The best order of 6 unequal ions on a ring

6 classical particles move on a circle of radius 1: 1 of kind A (charge q = 1), 2 of kind B (charge q = 2), 1 of kind C (charge q = 3), 1 of kind D (charge q = 6) and 1 of kind E (charge q = 9). A pair at chord distance r adds qq′/r. Find the order in the ground state, and enclose its energy E₀.

Bounds, including the cost of other orders, are rounded outwards (lower ones down, upper ones up), and the closest rival's energy down and its slack up. Percentages come from the printed bounds.

Clusters first. Each pair is best off diametrically opposite, which gives AB 2 × 1, AC 1 × 1.5, AD 1 × 3, AE 1 × 4.5, BB 1 × 2, BC 2 × 3, BD 2 × 6, BE 2 × 9, CD 1 × 9, CE 1 × 13.5, DE 1 × 27. So E₀ ≥ 98.5. The sum of a triple's three such pair energies has the minimum (certified as below) ABB 4.569 (×1), ABC 6.228 (×2), ABD 11.073 (×2), ABE 15.824 (×2), ACD 14.895 (×1), ACE 21.231 (×1), ADE 37.140 (×1), BBC 9.206 (×1), BBD 15.816 (×1), BBE 22.265 (×1), BCD 20.409 (×2), BCE 28.524 (×2), BDE 46.755 (×2), CDE 56.052 (×1). Each pair lies in 4 triples, and dividing the total by 4 gives E₀ ≥ 109.70. The 15 clusters of 4, divided by 6, give 118.66. The 6 clusters of 5, divided by 4, give 126.47.

In a fixed cyclic order a pair's angle θ stays between 0 and 2π, and with r = 2 sin(θ/2) its energy has a second derivative of at least (1/8)qq′. Under shifts δ with Σqδ = 0, the pairs' Taylor terms ½ × (1/8)qq′(δ − δ′)² add up to (23/16)Σqδ², as Σq = 23. So trial angles with net torques G (per radian) bound their whole order by E ≥ E_trial − Σ (4/23)G²/q. Take ACDBBE at 0, 42.1, 113.1, 176.2, 219.3, 294.4 degrees. For each later particle, a row gives the distance, the pair energy and the torque on that particle, each calculated from the angles.
A₁ | 0.718, 4.17615, 5.425 | 1.669, 3.595539, 1.188 | 1.999, 1.00055, 0.017 | 1.884, 1.061837, −0.19 | 1.083, 8.307055, −6.445
C₂ | 1.161, 15.498457, 10.864 | 1.842, 3.257876, 0.69 | 1.999, 3.000896, 0.037 | 1.615, 16.718775, −6.107
D₃ | 1.046, 11.46696, 9.338 | 1.599, 7.502957, 2.817 | 2, 27.001738, −0.153
B₄ | 0.735, 5.444947, 6.894 | 1.716, 10.488717, 3.139
B₅ | 1.219, 14.767328, 9.605
particle | G | slack
A₁ | 0.005 | 4.3×10⁻⁶
C₂ | −0.059 | 0.00020
D₃ | 0.05 | 7.2×10⁻⁵
B₄ | 0.012 | 1.3×10⁻⁵
B₅ | −0.047 | 0.00019
E₆ | 0.039 | 2.9×10⁻⁵
The rows' pair energies sum to 18.141131 + 38.476004 + 45.971655 + 15.933664 + 14.767328. The minimum for ACDBBE is therefore in [133.28927, 133.28979].

trial for ACDBBE | lower | upper | gap/E₀
equal spacing | 114 | 136 | 17%
equilibrium rounded to 5° | 132.57 | 133.40 | 0.62%
equilibrium rounded to 1° | 133.2867 | 133.2906 | 0.0029%
equilibrium rounded to 0.1° | 133.28927 | 133.28979 | 0.00039%
Measured from the final upper bound, the cluster bounds leave 26%, 18%, 11% and 5.1%.

The closest rival, ABDCBE, taken at 0, 35.7, 99.1, 169.9, 219.6, 295.2, has the torques −0.004, 0.036, −0.053, 0.047, −0.009, −0.017, so it can't go below its energy less its slack, 133.29154 − 0.00034 = 133.2912. Certifying all 30 orders (up to rotation and reflection) at their equilibria, in interval arithmetic, took 0.05 s. The table has the lowest 14 and the highest two.
rank | order | spacings, each to the nearest degree | E, at least
1 | ACDBBE | 42, 71, 63, 43, 75, 66 | 133.289706
2 | ABDCBE | 36, 63, 71, 50, 76, 65 | 133.29149
3 | ACBDBE | 41, 48, 63, 65, 77, 65 | 133.3145
4 | ABEBCD | 35, 75, 76, 50, 71, 53 | 133.3374
5 | ABDBCE | 36, 63, 63, 49, 84, 65 | 133.3468
6 | ACBEBD | 40, 49, 75, 77, 65, 53 | 133.3565
7 | ADBCBE | 57, 63, 48, 49, 75, 68 | 133.3635
8 | ACEBBD | 41, 84, 75, 43, 63, 54 | 133.3799
9 | ABCDBE | 35, 48, 71, 65, 77, 64 | 133.3894
10 | ABECBD | 35, 75, 84, 49, 63, 53 | 133.394
11 | ADCBBE | 57, 70, 48, 42, 75, 68 | 133.442
12 | ABEBDC | 34, 74, 77, 65, 70, 39 | 133.503
13 | ADBBCE | 57, 62, 41, 48, 83, 68 | 133.515
14 | ABBDCE | 35, 41, 62, 72, 85, 64 | 133.516
29 | ABBDEC | 32, 41, 62, 103, 83, 39 | 134.204
30 | ABCEDB | 32, 47, 83, 103, 62, 32 | 134.242
The first equilibrium's energy is at most 133.289707. So 133.289706 ≤ E₀ ≤ 133.289707, and the ground state is ACDBBE. Any inequivalent order costs at least 0.0017 more, about 0.0013% of E₀.